C₂¹¹⁺ at a bond length of 1.5, lowest πg state: a moment bootstrap for the energy, and which identities to add

An electron moves around two fixed nuclei on the z axis: A, of charge 6, at z = −0.75, and B, of charge 6, at z = 0.75. Its distances are a from A and b from B. E is the lowest level with angular momentum 1 about the z axis that is odd in z. In atomic units, without the constant Coulomb energy between A and B,
  H = −∇²/2 + V, with V = −6/a − 6/b.
A large variational calculation gives E ≈ −7.72858 (computed), and the continuum for this symmetry starts at 0. The task is to prove a lower bound without a basis set.

The configurations are |a − b| ≤ 1.5 ≤ a + b. Let c = (a² + b² − 2.25)/(2ab), the cosine of the angle between the directions to A and B. Also z = (a² − b²)/3. The lowest state is unique and has no nodes beyond those that its symmetry forces, so it is χ times a function of a and b that is symmetric in a and b, where χ = (x + iy)z. As ∇²χ = 0, ∇²(χf) = χΔf, where Δf = ∇²f + 2∇χ·∇f/χ. Then
  |∇a|² = 1, |∇b|² = 1, ∇a·∇b = c, Δa = 3/(2az) + 6/a, Δb = 6/b − 3/(2bz).

Let ψ be the lowest state, ⟨X⟩ the mean of X with weight |ψ|², and g = ∇ ln(ψ/χ). For any function f, ⟨f(H − E)⟩ = 0, which after integrating by parts reads
  ⟨f|g|²/2 + f(V − E) − Δf/4⟩ = 0.
For any vector field Y, integrating by parts gives
  ⟨Y·g + div Y/2⟩ = 0,
where div includes the weight |χ|², so that div(h∇v) = ∇h·∇v + hΔv. Here Y and ∇f must stay bounded near the charges, have no jumps, and grow at most like a power, so that no boundary term is left. The bootstrap keeps a few of these identities, forgets that they come from a wave function, and allows any probability distribution of the configuration and of g that satisfies them. The bound is the lowest energy of any allowed distribution. An identity that this distribution already satisfies can't improve it alone. One that it violates may not either, if other distributions tie with it. To prove a bound, add the identities with multipliers, so that f and Y become sums. Completing the square in g gives
  ⟨f(V − E) − Δf/4 + div Y/2 − |Y|²/(2f)⟩ ≤ 0, provided that f ≥ 0.
So if the function in these brackets is nowhere negative with E₀ in place of E, then (E − E₀)⟨f⟩ ≥ 0, and E ≥ E₀. “Proved” means that this was verified rigorously for all configurations by Bernstein subdivision. Proved bounds are rounded down, and the gaps and their percentages come from the bounds and E as printed. Limits are for ε → 0⁺, and a vanishing probability can still add to a mean that is large there. The distributions are rounded, so they meet even the kept identities only to within about 3% of their terms.

Each round scans a list of 16 simple identities for single additions, taking each f with its matching Y. It also looks for groups, by adding all the identities up to some degree and, if they gain, dropping the least useful in turn. It sets aside additions that gain too little, are numerically doubtful, or would bring more than 6 new identities or 17 in all. Of the rest it keeps the one with the largest estimate of ln(old gap/new gap)/(n + 1), even if another has a better bound. Here n is the number of identities added, and the gap is to the computed E. Any other additions shown are picked afterwards, and only if their bounds are worse and don't nearly tie. The tests on the distributions also come afterwards, and play no part in the choice.

Start with (1) and (2):
  (1) f = 1: ⟨|g|²⟩/2 − 6⟨1/a⟩ − 6⟨1/b⟩ − E = 0.
  (2) Y = ∇a + ∇b: ⟨∇a·g⟩ + ⟨∇b·g⟩ + 3⟨1/(az)⟩/4 − 3⟨1/(bz)⟩/4 + 3⟨1/a⟩ + 3⟨1/b⟩ = 0.
With f = 1 and Y = 3∇a + 3∇b, E ≥ −18 is proved, which leaves a gap of 10 to the computed E.
The allowed distribution with the lowest energy is about this one (computed), which no wave function has:
  probability 1 at a = 1/ε + 1.5, b = 1/ε (far away, on the axis, on the side of B), with g = −3∇a − 3∇b
  probability 6ε at a = 1.5 + ε, b = ε (at B), with g = −3∇a − 3∇b

Round 1. Some of the candidate identities, tested on this distribution with E = −18:
  (3) f = ab: ⟨ab|g|²⟩/2 + 3⟨a/(bz)⟩/8 − 3⟨b/(az)⟩/8 − 3⟨a/b⟩/2 − 3⟨b/a⟩/2 − 6⟨a⟩ − 6⟨b⟩ − ⟨c⟩/2 − E⟨ab⟩ = 0.
    Here the left side tends to +∞.
  (4) Y = ab∇a + ab∇b: ⟨ab∇a·g⟩ + ⟨ab∇b·g⟩ − 3⟨a/z⟩/4 + 3⟨b/z⟩/4 + ⟨a(7 + c)⟩/2 + ⟨b(7 + c)⟩/2 = 0.
    Here the left side tends to −∞.
  (5) f = a + b: ⟨(a + b)|g|²⟩/2 − 3⟨1/(az)⟩/8 + 3⟨1/(bz)⟩/8 − 3⟨1/a⟩/2 − 3⟨1/b⟩/2 − 12 − 6⟨a/b⟩ − 6⟨b/a⟩ − E⟨a + b⟩ = 0.
    Here the left side tends to +∞.
  (6) Y = a∇b + b∇a: ⟨b∇a·g⟩ + ⟨a∇b·g⟩ − 3⟨a/(bz)⟩/4 + 3⟨b/(az)⟩/4 + 3⟨a/b⟩ + 3⟨b/a⟩ + ⟨c⟩ = 0.
    Here the left side tends to −∞.
Adding identities to those kept so far would give (computed):
  (3) and (4): E ≥ −12.7
  (5) and (6): E ≥ −8.1
Keep (5) and (6). Leaving one of them out would give, for example (computed):
  (5) alone: E ≥ −12.5
With f = 1 + 2.7a + 2.7b and Y = (7.36 + 8b)∇a + (7.36 + 8a)∇b, E ≥ −8.08 is proved, which leaves a gap of 0.35.

Round 2. Some of the candidate identities:
  (7) Y = a∇a + b∇b: ⟨a∇a·g⟩ + ⟨b∇b·g⟩ + 7 = 0.
Adding identities to those kept so far would give (computed):
  (7): E ≥ −7.87
Keep (7). With f = 1 + 0.06a + 0.06b and Y = (2.52 − 0.68a + 0.6b)∇a + (2.52 + 0.6a − 0.68b)∇b, E ≥ −7.88 is proved, which leaves a gap of 0.15.
The allowed distribution with the lowest energy is about this one (computed), which no wave function has:
  probability 0.86 at a = 1.84, b = 0.7 (on the side of B), with g = −1.47∇a − 2.73∇b
  probability 0.14 at a = 1.25, b = 0.25 (between A and B, on the side of B), with g = −1.67∇a − 2.84∇b

Round 3. Some of the candidate identities, tested on this distribution with E = −7.88:
  (3) as above.
    Here the left side is 8.2 + 1.4 − 0.1 − 4.4 − 0.5 − 10.5 − 3.8 − 0.2 + 9.1 ≈ −0.8.
  (4) as above.
    Here the left side is −3.49 − 4.10 − 1.49 + 0.52 + 6.56 + 2.40 ≈ 0.40.
  (8) f = a²b + ab²: ⟨(a²b + ab²)|g|²⟩/2 + 3⟨a²/(bz)⟩/8 + 3⟨a/z⟩/4 − 3⟨b²/(az)⟩/8 − 3⟨b/z⟩/4 − 3⟨a²/b⟩/2 − 7⟨a⟩/2 − 3⟨b²/a⟩/2 − 7⟨b⟩/2 − 6⟨a²⟩ − 12⟨ab⟩ − ⟨ac⟩ − 6⟨b²⟩ − ⟨bc⟩ − E⟨a²b + ab²⟩ = 0.
    Here the left side is 20.7 + 2.3 + 1.5 − 0.09 − 0.5 − 7.6 − 6.2 − 0.4 − 2.2 − 18.8 − 13.8 − 0.8 − 2.6 − 0.3 + 22.7 ≈ −6.1.
  (9) Y = a²b∇b + ab²∇a: ⟨ab²∇a·g⟩ + ⟨a²b∇b·g⟩ − 3⟨a²/z⟩/4 + 3⟨b²/z⟩/4 + 7⟨a²⟩/2 + 7⟨b²⟩/2 + 2⟨abc⟩ = 0.
    Here the left side is −2.5 − 7.5 − 2.6 + 0.3 + 11.0 + 1.5 + 1.3 ≈ 1.5.
  (10) Y = a²b∇a + ab²∇b: ⟨a²b∇a·g⟩ + ⟨ab²∇b·g⟩ + 8⟨ab⟩ + ⟨a²c⟩/2 + ⟨b²c⟩/2 = 0.
    Here the left side is −6.44 − 2.85 + 9.21 + 0.81 + 0.13 ≈ 0.86.
  (11) f = a² + b²: ⟨(a² + b²)|g|²⟩/2 − 7 − 6⟨a²/b⟩ − 6⟨a⟩ − 6⟨b²/a⟩ − 6⟨b⟩ − E⟨a² + b²⟩ = 0.
    Here the left side is 24.6 − 7.0 − 30.2 − 10.5 − 1.4 − 3.8 + 28.1 ≈ −0.2.
  (12) Y = a²∇b + b²∇a: ⟨b²∇a·g⟩ + ⟨a²∇b·g⟩ − 3⟨a²/(bz)⟩/4 + 3⟨b²/(az)⟩/4 + 3⟨a²/b⟩ + 3⟨b²/a⟩ + ⟨ac⟩ + ⟨bc⟩ = 0.
    Here the left side is −1.3 − 10.9 − 4.5 + 0.2 + 15.1 + 0.7 + 0.8 + 0.3 ≈ 0.4.
  (13) Y = a²∇a + b²∇b: ⟨a²∇a·g⟩ + ⟨b²∇b·g⟩ + 3⟨a/z⟩/4 − 3⟨b/z⟩/4 + 4⟨a⟩ + 4⟨b⟩ = 0.
    Here the left side is −9.04 − 1.55 + 1.49 − 0.52 + 7.03 + 2.55 ≈ −0.04.
Adding identities to those kept so far would give (computed):
  (3) and (4): no gain (meaning under about 1% of what is left to gain)
  (8), (9) and (10): E ≥ −7.812
  (11), (12) and (13): E ≥ −7.825
Keep (8), (9) and (10). Leaving one of them out would give, for example (computed):
  (8) and (9) alone: no gain
  (8) and (10) alone: no gain
With f = 1 + 0.436a + 0.436b and Y = (2.887 − 0.2a + 1.53b − 0.23a²b + 0.23ab²)∇a + (2.887 + 1.53a − 0.2b + 0.23a²b − 0.23ab²)∇b, E ≥ −7.814 is proved, which leaves a gap of 0.085.

Round 4. Adding identities to those kept so far would give (computed):
  (3) and (4): E ≥ −7.768
  (12): E ≥ −7.785
Keep (3) and (4). Leaving one of them out would give, for example (computed):
  (3) alone: E ≥ −7.777
  (4) alone: E ≥ −7.786
With f = 1 + 1.366a + 1.366b − 1.3ab + 0.148a²b + 0.148ab² and Y = (4.924 − 0.45a + 2.8b − 1.3ab + 0.4a²b + 0.02ab²)∇a + (4.924 + 2.8a − 0.45b − 1.3ab + 0.02a²b + 0.4ab²)∇b, E ≥ −7.77 is proved, which leaves a gap of 0.041.

Round 5. Some of the candidate identities:
  (14) f = a³ + b³: ⟨(a³ + b³)|g|²⟩/2 − 9⟨a/z⟩/8 + 9⟨b/z⟩/8 − 6⟨a⟩ − 6⟨b⟩ − 6⟨a³/b⟩ − 6⟨a²⟩ − 6⟨b³/a⟩ − 6⟨b²⟩ − E⟨a³ + b³⟩ = 0.
  (15) Y = a³∇b + b³∇a: ⟨b³∇a·g⟩ + ⟨a³∇b·g⟩ − 3⟨a³/(bz)⟩/4 + 3⟨b³/(az)⟩/4 + 3⟨a³/b⟩ + 3⟨b³/a⟩ + 3⟨a²c⟩/2 + 3⟨b²c⟩/2 = 0.
  (16) Y = a³∇a + b³∇b: ⟨a³∇a·g⟩ + ⟨b³∇b·g⟩ + 3⟨a²/z⟩/4 − 3⟨b²/z⟩/4 + 9⟨a²⟩/2 + 9⟨b²⟩/2 = 0.
Adding identities to those kept so far would give (computed):
  (12): E ≥ −7.746
  (13): E ≥ −7.747
  (14), (15) and (16): E ≥ −7.747
Keep (12). With f = 1 + 1.779a + 1.779b − 1.4ab + 0.085a²b + 0.085ab² and Y = (5.559 + 0.08a + 2.84b − 1.4ab + 0.5b² + 0.18a²b − 0.18ab²)∇a + (5.559 + 2.84a + 0.08b + 0.5a² − 1.4ab − 0.18a²b + 0.18ab²)∇b, E ≥ −7.7463 is proved, which leaves a gap of 0.018.
The allowed distribution with the lowest energy is about this one (computed), which no wave function has:
  probability 0.737 at a = 1.6, b = 0.71 (on the side of B), with g = −1.75∇a − 2.58∇b
  probability 0.084 at a = 1.8, b = 0.3 (on the axis, on the side of B), with g = −1.47∇a − 2.8∇b
  probability 0.079 at a = 1.265, b = 0.235 (between A and B, on the side of B), with g = −1.82∇a − 2.89∇b
  probability 0.064 at a = 2.77, b = 1.27 (on the axis, on the side of B), with g = −1.39∇a − 2.57∇b
  probability 0.036 at a = 2, b = 1.5 (on the side of B), with g = −1.83∇a − 2.27∇b
  probability 0.018ε at a = 1.5 + ε, b = ε (at B), with g = −1.55∇a − 2.98∇b

Round 6. Some of the candidate identities, tested on this distribution with E = −7.7463:
  (15) as above.
    Here the left side is −1.6 − 18.3 − 7.5 + 0.3 + 23.7 + 0.8 + 2.1 + 0.4 ≈ −0.1.
  (11) as above.
    Here the left side is 23.5 − 7.0 − 27.8 − 10.1 − 1.9 − 4.2 + 27.0 ≈ −0.5.
  (13) as above.
    Here the left side is −8.50 − 1.92 + 1.70 − 0.72 + 6.72 + 2.81 ≈ 0.09.
Adding identities to those kept so far would give (computed):
  (15): E ≥ −7.7437
  (11): E ≥ −7.7425
  (13): E ≥ −7.7449
Keep (11). With f = 1 + 1.6871a + 1.6871b − 0.13a² − 1.4ab − 0.13b² + 0.12a²b + 0.12ab² and Y = (5.4653 − 0.33a + 2.487b − 1.3ab + 0.2b² + 0.1a²b − 0.04ab²)∇a + (5.4653 + 2.487a − 0.33b + 0.2a² − 1.3ab − 0.04a²b + 0.1ab²)∇b, E ≥ −7.7429 is proved, which leaves a gap of 0.014.
One more round was tried, but did not end in a better proved bound.

With 12 identities, the gap is 0.14% of the first one, and 0.19% of the binding energy.